Half molecule, half atom: a lower bound for masses 1, 1 and 5 and charges −1, −1 and 1

In the 3D continuum (ħ = 1), three particles with masses 1, 1 and 5 and charges −1, −1 and 1 have
H = p₁²/2 + p₂²/2 + p₃²/10 + 1/r₁₂ − 1/r₁₃ − 1/r₂₃.
E is the bottom of the spectrum at zero total momentum, with no exchange symmetry imposed.

Final and intermediate bounds are rounded outwards (lower ones down, upper ones up), with their coefficients and those of P rounded in the safe direction. Gaps come from the printed bounds.

1. The split. H is the sum of a molecule with 1 and 2 fixed and an atom with 3 fixed, so E is at least the sum of their lowest energies:
H′ = p₃²/10 + 0.16(1.05/r₁₂ − 1/r₁₃ − 1/r₂₃),
H″ = p₁²/2 + p₂²/2 + 0.832/r₁₂ − 0.84/r₁₃ − 0.84/r₂₃.
By scaling, H′ is at least 5·0.16² times the least value of ε + 1.05/R, where ε is the lowest level of h = −∇²/2 − 1/r₁ − 1/r₂ with centres R apart.

2. The molecule at a few distances. Put ξ = (r₁ + r₂)/R, η = (r₂ − r₁)/R, x = η² and ψ = (ξ + c)^σ·e^(−pξ)P(x), with σ = 2R/(2p) − 1. Then hψ/ψ + 2p²/R² = (GP/P − f)/(2r₁r₂), where y = 1/(ξ + c),
f = σ[2pc + σ + 1 − 2(p(c² − 1) + cσ)y + (σ − 1)(c² − 1)y²] and GP = (1 − x)(p²P − 2P′ − 4xP″) + 4xP′.
By Barta's inequality, P > 0 and GP ≥ P·max f prove that h is at least −2p²/R². P comes from the power series, and a polynomial is nonnegative on [0, 1] if its coefficients' running sums are.
R = 1.4, p = 1.14: σ = 2.8/2.28 − 1 ≈ 0.22807, and c = 0.9 gives f ≤ 0.749 + 0.006y + 0.034y² ≤ 0.762 for 0 < y ≤ 1/1.9. P = 1 + 0.26x has GP − 0.762P = 0.0176 + 0.400176x − 0.337896x² ≥ 0. So R²ε ≥ −2.5992.
R = 3.3, p = 2.2: σ = 6.6/4.4 − 1 = 0.5, and c = 0.9 gives f ≤ 2.73 − 0.032y + 0.048y² ≤ 2.73 for 0 < y ≤ 1/1.9. P = 1 + 1.05x + 0.3x² has GP − 2.73P = 0.01 + 0.0755x + 1.551x² − 1.452x³ ≥ 0. So R²ε ≥ −9.68.
R = 8.5, p = 4.78: σ = 17/9.56 − 1 ≈ 0.77824, and c = 0.9 gives f ≤ 8.080 + 0.324y + 0.033y² ≤ 8.260 for 0 < y ≤ 1/1.9. P = 1 + 7.29x + 10.6x² + 6.67x³ + 2.41x⁴ has GP − 8.260P = 0.0084 + 0.041036x − 0.027796x² + 0.291588x³ + 56.279216x⁴ − 55.064644x⁵ ≥ 0. So R²ε ≥ −45.6968.

3. Between them. R²ε is concave, since in units of R the operator R²h is linear in R. So it lies above its chords, and for U = ε + 1.05/R:
R ≤ 0.75: the united atom gives R²ε ≥ −2R², and U ≥ −0.6.
0.75 to 1.4: R²ε ≥ 0.576 − 2.268R, so U ≥ 0.576/R² − 1.218/R ≥ −0.644, with the minimum at R ≈ 0.946.
1.4 to 3.3: R²ε ≥ 2.618 − 3.727R, so U ≥ 2.618/R² − 2.677/R ≥ −0.685, with the minimum at R ≈ 1.96.
3.3 to 8.5: R²ε ≥ 13.179 − 6.927R, so U ≥ 13.179/R² − 5.877/R ≥ −0.656, with the minimum at R ≈ 4.48.
R ≥ 8.5: ε rises with R (Lieb and Simon), so U ≥ −45.6968/8.5² ≥ −0.633.
So H′ ≥ −5·0.16²·0.685 ≥ −0.0877.

4. The atom. Without 0.832/r₁₂ the ground state is exp(−0.84r₁₃ − 0.84r₂₃), at −0.3528 − 0.3528 = −0.7056, and the next level is 0.2646 higher. The bare ground state has ⟨r₁₂⟩ = 35/(16·0.84) = 125/48, so by Cauchy–Schwarz 0.832/r₁₂ is at least 0.832/(125/48) times its projector. That lifts this one state and leaves the next level where it is.
H″ ≥ −0.7056 + min(0.832/(125/48), 0.2646) = −0.441. Together, E ≥ −0.0877 − 0.441 = −0.5287.

5. Bazley's bound on the whole of H. With p₃² dropped, the bare state exp(−r₁₃ − r₂₃) has ⟨r₁₂⟩ = 35/16, and the same projection gives E ≥ −1 + min(1/(35/16), 3/8) = −0.625.

6. A trial state. Any state's mean energy bounds E from above. Put r₁₂ = x + y, r₁₃ = x + z, r₂₃ = y + z, with volume r₁₂r₁₃r₂₃ dx dy dz. For the weight exp(−αx − βy − γz), let Π = αβγ. In units of 1/Π³, the overlap (the integral of 1) is 2(α + β + γ)(αβ + αγ + βγ) − 4Π, and the integral of 1/r₁₂ is 2α²β² + (α + β + γ)Π. By parts, ψ = e^(−F) has ⟨p²⟩ = ⟨∇²F⟩/2. Between two exponentials with exponents a, b and a′, b′ at a particle, its p² gives (a + b)(a′ + b′) − (ab′ + a′b)(1 − cos θ), with θ the angle there, and the integral of 1 − cos θ₁ is 4α²(β + γ). Take ψ = φ + χ, with φ = exp(r₁₂ − 9r₁₃ − 4r₂₃) and χ = exp(r₁₂ − 4r₁₃ − 9r₂₃).
φ² has (α, β, γ) = (16, 6, 26), Π = 2496 and overlap 2·48·668 − 4·2496 = 54144. 1/r₁₂ gives 2·96² + 119808 = 138240, 1/r₁₃ gives 2·416² + 119808 = 465920 and 1/r₂₃ gives 2·156² + 119808 = 168480.
Then p₁² gives −138240 + 9·465920 = 4055040, p₂² gives −138240 + 4·168480 = 535680 and p₃² gives 9·465920 + 4·168480 = 4867200. The kinetic energy is (1/2)·4055040 + (1/2)·535680 + 0.1·4867200 = 2782080 and the net attraction is −138240 + 465920 + 168480 = 496160.
φχ has (α, β, γ) = (11, 11, 26), Π = 3146 and overlap 2·48·693 − 4·3146 = 53944. 1/r₁₂ gives 2·121² + 151008 = 180290, 1/r₁₃ gives 2·286² + 151008 = 314600 and 1/r₂₃ gives 2·286² + 151008 = 314600. The three 1 − cos θ give 17908, 17908 and 59488.
Then p₁² gives 24·53944 + 13·17908 = 1527460, p₂² gives 24·53944 + 13·17908 = 1527460 and p₃² gives 169·53944 − 97·59488 = 3346200. The kinetic energy is (1/2)·1527460 + (1/2)·1527460 + 0.1·3346200 = 1862080 and the net attraction is −180290 + 314600 + 314600 = 448910.
χ² mirrors φ², so φχ counts with the relative weight (96/121)³ ≈ 0.4994104. The sums are about 81084.2 for the norm, 3712020 for the kinetic energy and 720350 for the attraction.
Multiplying the exponents by λ gives ⟨H⟩ ≤ 45.780λ² − 8.8839λ. At λ ≈ 0.09703, E ≤ −8.8839²/(4·45.780) ≤ −0.4309.

Result: −0.5287 ≤ E ≤ −0.4309. Relative to the trial state's total binding, 0.4309, the gaps are 22.7% (molecule plus atom) and 45.0% (Bazley). A large basis gives −0.4365 (uncertified), 0.0922 above the lower bound and 0.0056 below the upper.

Second case. Three particles with masses 1, 1 and 5 and charges −1, −1 and 5/4 have
H = p₁²/2 + p₂²/2 + p₃²/10 + 1/r₁₂ − 5/(4r₁₃) − 5/(4r₂₃).

1. The split.
H′ = p₃²/10 + 0.2(1/r₁₂ − 1/r₁₃ − 1/r₂₃),
H″ = p₁²/2 + p₂²/2 + 0.8/r₁₂ − 1.05/r₁₃ − 1.05/r₂₃.
By scaling, H′ is at least 5·0.2² times the least value of ε + 1/R, where ε is the lowest level of h = −∇²/2 − 1/r₁ − 1/r₂ with centres R apart.

2. The molecule at a few distances.
R = 1.2, p = 0.997: σ = 2.4/1.994 − 1 ≈ 0.20361, and c = 0.92 gives f ≤ 0.6186 − 0.0139y + 0.0250y² ≤ 0.6186 for 0 < y ≤ 1/1.92. P = 1 + 0.187x has GP − 0.6186P = 0.001409 + 0.198192483x − 0.185879683x² ≥ 0. So R²ε ≥ −1.988018.
R = 2.2, p = 1.61: σ = 4.4/3.22 − 1 ≈ 0.36646, and c = 0.9 gives f ≤ 1.563 − 0.017y + 0.045y² ≤ 1.567 for 0 < y ≤ 1/1.9. P = 1 + 0.51x + 0.08x² has GP − 1.567P = 0.0051 + 0.030701x + 0.360037x² − 0.207368x³ ≥ 0. So R²ε ≥ −5.1842.
R = 4.1, p = 2.58: σ = 8.2/5.16 − 1 ≈ 0.58915, and c = 0.896 gives f ≤ 3.661 − 0.022y + 0.048y² ≤ 3.663 for 0 < y ≤ 1/1.896. P = 1 + 1.49x + 0.56x² + 0.09x³ has GP − 3.663P = 0.0134 + 0.023766x + 0.258268x² + 0.321822x³ − 0.599076x⁴ ≥ 0. So R²ε ≥ −13.3128.
R = 8.8, p = 4.89: σ = 17.6/9.78 − 1 ≈ 0.79959, and c = 0.9 gives f ≤ 8.477 + 0.335y + 0.031y² ≤ 8.662 for 0 < y ≤ 1/1.9. P = 1 + 7.625x + 11.51x² + 7.446x³ + 2.697x⁴ + 0.636x⁵ has GP − 8.662P = 0.0001 − 0.0000875x + 0.0188885x² + 0.0239736x³ + 0.0240231x⁴ + 15.1681299x⁵ − 15.2080956x⁶ ≥ 0. So R²ε ≥ −47.8242.

3. Between them. R²ε is concave, since in units of R the operator R²h is linear in R. So it lies above its chords, and for U = ε + 1/R:
R ≤ 0.73: the united atom gives R²ε ≥ −2R², and U ≥ −0.631.
0.73 to 1.2: R²ε ≥ 0.367 − 1.963R, so U ≥ 0.367/R² − 0.963/R ≥ −0.632, with the minimum at R ≈ 0.762.
1.2 to 2.2: R²ε ≥ 1.848 − 3.197R, so U ≥ 1.848/R² − 2.197/R ≥ −0.653, with the minimum at R ≈ 1.68.
2.2 to 4.1: R²ε ≥ 4.229 − 4.279R, so U ≥ 4.229/R² − 3.279/R ≥ −0.636, with the minimum at R ≈ 2.58.
4.1 to 8.8: R²ε ≥ 16.793 − 7.343R, so U ≥ 16.793/R² − 6.343/R ≥ −0.599, with the minimum at R ≈ 5.29.
R ≥ 8.8: ε rises with R (Lieb and Simon), so U ≥ −47.8242/8.8² ≥ −0.618.
So H′ ≥ −5·0.2²·0.653 ≥ −0.131.

4. The atom. Without 0.8/r₁₂ the ground state is exp(−1.05r₁₃ − 1.05r₂₃), at −0.55125 − 0.55125 = −1.1025, and the next level is 0.4134375 higher. The bare ground state has ⟨r₁₂⟩ = 35/(16·1.05) = 25/12, so by Cauchy–Schwarz 0.8/r₁₂ is at least 0.8/(25/12) times its projector.
H″ ≥ −1.1025 + min(0.8/(25/12), 0.4134375) ≥ −0.719. Together, E ≥ −0.131 − 0.719 = −0.85.

5. Bazley's bound on the whole of H. With p₃² dropped, the bare state exp(−5r₁₃/4 − 5r₂₃/4) has ⟨r₁₂⟩ = 7/4, and the same projection gives E ≥ −25/16 + min(1/(7/4), 75/128) = −111/112 ≥ −0.992.

6. A trial state. Take ψ = φ + χ, with φ = exp(r₁₂ − 9r₁₃ − 5r₂₃) and χ = exp(r₁₂ − 5r₁₃ − 9r₂₃).
φ² has (α, β, γ) = (16, 8, 28), Π = 3584 and overlap 2·52·800 − 4·3584 = 68864. 1/r₁₂ gives 2·128² + 186368 = 219136, 1/r₁₃ gives 2·448² + 186368 = 587776 and 1/r₂₃ gives 2·224² + 186368 = 286720.
Then p₁² gives −219136 + 9·587776 = 5070848, p₂² gives −219136 + 5·286720 = 1214464 and p₃² gives 9·587776 + 5·286720 = 6723584. The kinetic energy is (1/2)·5070848 + (1/2)·1214464 + 0.1·6723584 = 3815014.4 and the net attraction is −219136 + (5/4)·587776 + (5/4)·286720 = 873984.
φχ has (α, β, γ) = (12, 12, 28), Π = 4032 and overlap 2·52·816 − 4·4032 = 68736. 1/r₁₂ gives 2·144² + 209664 = 251136, 1/r₁₃ gives 2·336² + 209664 = 435456 and 1/r₂₃ gives 2·336² + 209664 = 435456. The three 1 − cos θ give 23040, 23040 and 75264.
Then p₁² gives 32·68736 + 14·23040 = 2522112, p₂² gives 32·68736 + 14·23040 = 2522112 and p₃² gives 196·68736 − 106·75264 = 5494272. The kinetic energy is (1/2)·2522112 + (1/2)·2522112 + 0.1·5494272 = 3071539.2 and the net attraction is −251136 + (5/4)·435456 + (5/4)·435456 = 837504.
χ² mirrors φ², so φχ counts with the relative weight (8/9)³ = 512/729. The sums are about 117139 for the norm, 5972250 for the kinetic energy and 1462190 for the attraction.
Multiplying the exponents by λ gives ⟨H⟩ ≤ 50.99λ² − 12.48λ. At λ ≈ 0.1224, E ≤ −12.48²/(4·50.99) ≤ −0.763.

Result: −0.85 ≤ E ≤ −0.763. Relative to the trial state's total binding, 0.763, the gaps are 11.4% (molecule plus atom) and 30.0% (Bazley). A large basis gives −0.772 (uncertified).